A sum of squares for a Kitaev–Γ model on a square

Each site has a spin ½ with Pauli matrices X, Y, Z, and a string is a product of these. Enclose the lowest eigenvalue E₀ of
  (a) H = −2Z₁Z₂ − 2X₁X₄ − 2X₂X₃ − 2Z₃Z₄ + X₁Y₂ + Y₁X₂ + Y₁Z₄ + Z₁Y₄ + Y₂Z₃ + Z₂Y₃ + X₃Y₄ + Y₃X₄
  (b) H = Z₁Z₂ + X₁X₄ + X₂X₃ + Z₃Z₄ + X₁Y₂ + Y₁X₂ + Y₁Z₄ + Z₁Y₄ + Y₂Z₃ + Z₂Y₃ + X₃Y₄ + Y₃X₄
  (c) H = 3Z₁Z₂ + 3X₁X₄ + 3X₂X₃ + 3Z₃Z₄ + X₁Y₂ + Y₁X₂ + Y₁Z₄ + Z₁Y₄ + Y₂Z₃ + Z₂Y₃ + X₃Y₄ + Y₃X₄

Bounds are rounded outwards (lower ones down, upper ones up). Percentages come from the rounded numbers as printed.

(a) Giving each term its own lowest eigenvalue, E₀ ≥ −16. The aim is to write the energy as a constant plus squares A†A, whose means cannot be negative. H is unchanged by the site permutations (1 2)(3 4) and (1 3)(2 4). Average the ground state over the group that these generate, and write ≃ between operators that then have equal means. Then H ≃ −4Z₁Z₂ − 4X₁X₄ + 4Y₁X₂ + 4Y₁Z₄. In A†A, two strings with real coefficients leave a cross term only if they commute, and a relative factor i reverses that. Take
  A₁ = 6 − 2X₁X₄ − 2Z₃Z₄ + 3Z₁Y₄ + 3Y₃X₄ + Y₁X₃
    A₁² = 63 − 24X₁X₄ − 24Z₃Z₄ + 36Z₁Y₄ + 36Y₃X₄ + 12Y₁X₃ − 12Y₁Z₄ − 12X₁Y₃ − 12X₃Y₄ ≃ 63 − 24X₁X₄ − 24Z₁Z₂ + 24Y₁Z₄ + 24Y₁X₂
Let W = A₁², and compare it with the energy term by term:
operator | coefficient in W | in 6H
Z₁Z₂ | −24 | −24
X₁X₄ | −24 | −24
Y₁X₂ | 24 | 24
Y₁Z₄ | 24 | 24
1 | 63 | 0
So 6H ≃ W − 63. As ⟨W⟩ ≥ 0, E₀ ≥ −21/2 = −10.5.

For an upper bound, start from the state with Z₁Z₂ = Z₃Z₄ = 1, X₁Y₂ = X₃Y₄ = −1. With c = cos θ and s = sin θ, U = exp(iθG/2) has U†PU = cP + i·sPG if P anticommutes with G. Apply U in turn for
  G = X₁Z₃Y₄, c₁ = 24/25, s₁ = −7/25
  G = X₁Z₂X₃, c₂ = 24/25, s₂ = −7/25
  G = Z₂Z₃Y₄, c₃ = 24/25, s₃ = −7/25
  G = Y₁Y₂Y₄, c₄ = 40/41, s₄ = 9/41
Only products of the fixed strings have nonzero means in the starting state, so ⟨Z₁Z₂⟩ = c₁c₂ = 576/625, ⟨X₁X₄⟩ = −s₁c₃ = 168/625, ⟨X₂X₃⟩ = −s₂c₄ = 56/205, ⟨Z₃Z₄⟩ = c₁c₂c₃c₄ = 110592/128125, ⟨X₁Y₂⟩ = −c₂c₃c₄ = −4608/5125, ⟨Y₁X₂⟩ = −c₁c₃c₄ = −4608/5125, ⟨Y₁Z₄⟩ = s₁c₂s₄ = −1512/25625, ⟨Z₁Y₄⟩ = −c₂c₃s₄ = −5184/25625, ⟨Y₂Z₃⟩ = −c₁s₂s₃ = −1176/15625, ⟨Z₂Y₃⟩ = c₁s₃c₄ = −1344/5125, ⟨X₃Y₄⟩ = −c₁c₃ = −576/625, ⟨Y₃X₄⟩ = −c₂c₄ = −192/205. This gives ⟨H⟩ = −2·(576/625) − 2·(168/625) − 2·(56/205) − 2·(110592/128125) − 4608/5125 − 4608/5125 − 1512/25625 − 5184/25625 − 1176/15625 − 1344/5125 − 576/625 − 192/205 ≤ −8.9087.

Hence −10.5 ≤ E₀ ≤ −8.9087, a gap of 18% of the trial energy's depth below the spectrum's mean (at 0). Numerically (uncertified) E₀ ≈ −9.7460, so the upper bound has 53% of the slack.

(b) Term by term, E₀ ≥ −12. Average as before. Then H ≃ 2Z₁Z₂ + 2X₁X₄ + 4Y₁X₂ + 4Y₁Z₄. Take
  A₁ = 8 + 3Z₁Z₂ + 3X₂X₃ + 3X₁Y₂ + 3Y₁X₂ + 3Y₂Z₃ + 3Z₂Y₃ − Y₁X₃ − X₁Z₃ − Z₁Y₃
    A₁² = 121 + 60Z₁Z₂ + 60X₂X₃ + 60X₁Y₂ + 60Y₁X₂ + 60Y₂Z₃ + 60Z₂Y₃ ≃ 121 + 60Z₁Z₂ + 60X₁X₄ + 120Y₁X₂ + 120Y₁Z₄
Let W = A₁²:
operator | in W | in 30H
Z₁Z₂ | 60 | 60
X₁X₄ | 60 | 60
Y₁X₂ | 120 | 120
Y₁Z₄ | 120 | 120
1 | 121 | 0
So 30H ≃ W − 121. Thus E₀ ≥ −121/30 ≥ −4.0334.

For an upper bound, take these blocks side by side (unnormalized, with Z = 1 on ↑):
  3|↑⟩ + (1 + i)|↓⟩ on site 1, with ⟨X₁⟩ = ⟨Y₁⟩ = 6/11, ⟨Z₁⟩ = 7/11
  (1 − i)|↑⟩ − 3|↓⟩ on site 2, with ⟨X₂⟩ = ⟨Y₂⟩ = −6/11, ⟨Z₂⟩ = −7/11
  3|↑⟩ + (1 + i)|↓⟩ on site 3, with ⟨X₃⟩ = ⟨Y₃⟩ = 6/11, ⟨Z₃⟩ = 7/11
  (1 − i)|↑⟩ − 3|↓⟩ on site 4, with ⟨X₄⟩ = ⟨Y₄⟩ = −6/11, ⟨Z₄⟩ = −7/11
A term's mean is the product of its parts' means in the blocks. This gives ⟨H⟩ = (7/11)·(−7/11) + (6/11)·(−6/11) + (−6/11)·(6/11) + (7/11)·(−7/11) + (6/11)·(−6/11) + (6/11)·(−6/11) + (6/11)·(−7/11) + (7/11)·(−6/11) + (−6/11)·(7/11) + (−7/11)·(6/11) + (6/11)·(−6/11) + (6/11)·(−6/11) = −482/121 ≤ −3.9834.

Hence −4.0334 ≤ E₀ ≤ −3.9834, a gap of 1.3% of the trial energy's depth below the spectrum's mean (at 0). Numerically E₀ ≈ −4.0000, so the lower bound has 67% of the slack.

(c) Term by term, E₀ ≥ −20. Average as before. Then H ≃ 6Z₁Z₂ + 6X₁X₄ + 4Y₁X₂ + 4Y₁Z₄. Take
  A₁ = 9 + 6X₁X₄ + 6Z₃Z₄ + Y₁Z₄ + Z₁Y₄ + X₃Y₄ + Y₃X₄ − iZ₁Z₃X₄ + iX₁X₃Z₄
    A₁†A₁ = 159 + 108X₁X₄ + 108Z₃Z₄ + 30Y₁Z₄ + 42Z₁Y₄ + 42X₃Y₄ + 30Y₃X₄ + 6Z₁X₃ ≃ 159 + 108X₁X₄ + 108Z₁Z₂ + 72Y₁Z₄ + 72Y₁X₂ + 6Z₁X₃
Let W = A₁†A₁:
operator | in W | in 18H
Z₁Z₂ | 108 | 108
X₁X₄ | 108 | 108
Y₁X₂ | 72 | 72
Y₁Z₄ | 72 | 72
Z₁X₃ | 6 | 0
1 | 159 | 0
So 18H ≃ W − 159 − 6Z₁X₃. As ⟨W⟩ ≥ 0 and no string's mean exceeds 1 in size, E₀ ≥ (−159 − 6)/18 = −55/6 ≥ −9.1667.

For an upper bound, take these blocks side by side:
  (3 − i)|↑↑⟩ − 6|↑↓⟩ + 4|↓↑⟩ + (−3 − i)|↓↓⟩ on sites 1 and 2, with ⟨X₁⟩ = 5/6, ⟨Y₁⟩ = ⟨Z₁⟩ = 5/18, ⟨X₂⟩ = −5/6, ⟨Y₂⟩ = ⟨Z₂⟩ = −5/18, ⟨X₁Y₂⟩ = ⟨Y₁X₂⟩ = −1/6, ⟨Z₁Z₂⟩ = −4/9
  (3 − i)|↑↑⟩ − 6|↑↓⟩ + 4|↓↑⟩ + (−3 − i)|↓↓⟩ on sites 3 and 4, with ⟨X₃⟩ = 5/6, ⟨Y₃⟩ = ⟨Z₃⟩ = 5/18, ⟨X₄⟩ = −5/6, ⟨Y₄⟩ = ⟨Z₄⟩ = −5/18, ⟨X₃Y₄⟩ = ⟨Y₃X₄⟩ = −1/6, ⟨Z₃Z₄⟩ = −4/9
This gives ⟨H⟩ = 3·(−4/9) + 3·(5/6)·(−5/6) + 3·(−5/6)·(5/6) + 3·(−4/9) − 1/6 − 1/6 + (5/18)·(−5/18) + (5/18)·(−5/18) + (−5/18)·(5/18) + (−5/18)·(5/18) − 1/6 − 1/6 = −1265/162 ≤ −7.8086.

Hence −9.1667 ≤ E₀ ≤ −7.8086, a gap of 17% of the trial energy's depth below the spectrum's mean (at 0). Numerically E₀ ≈ −8.7786, so the upper bound has 71% of the slack.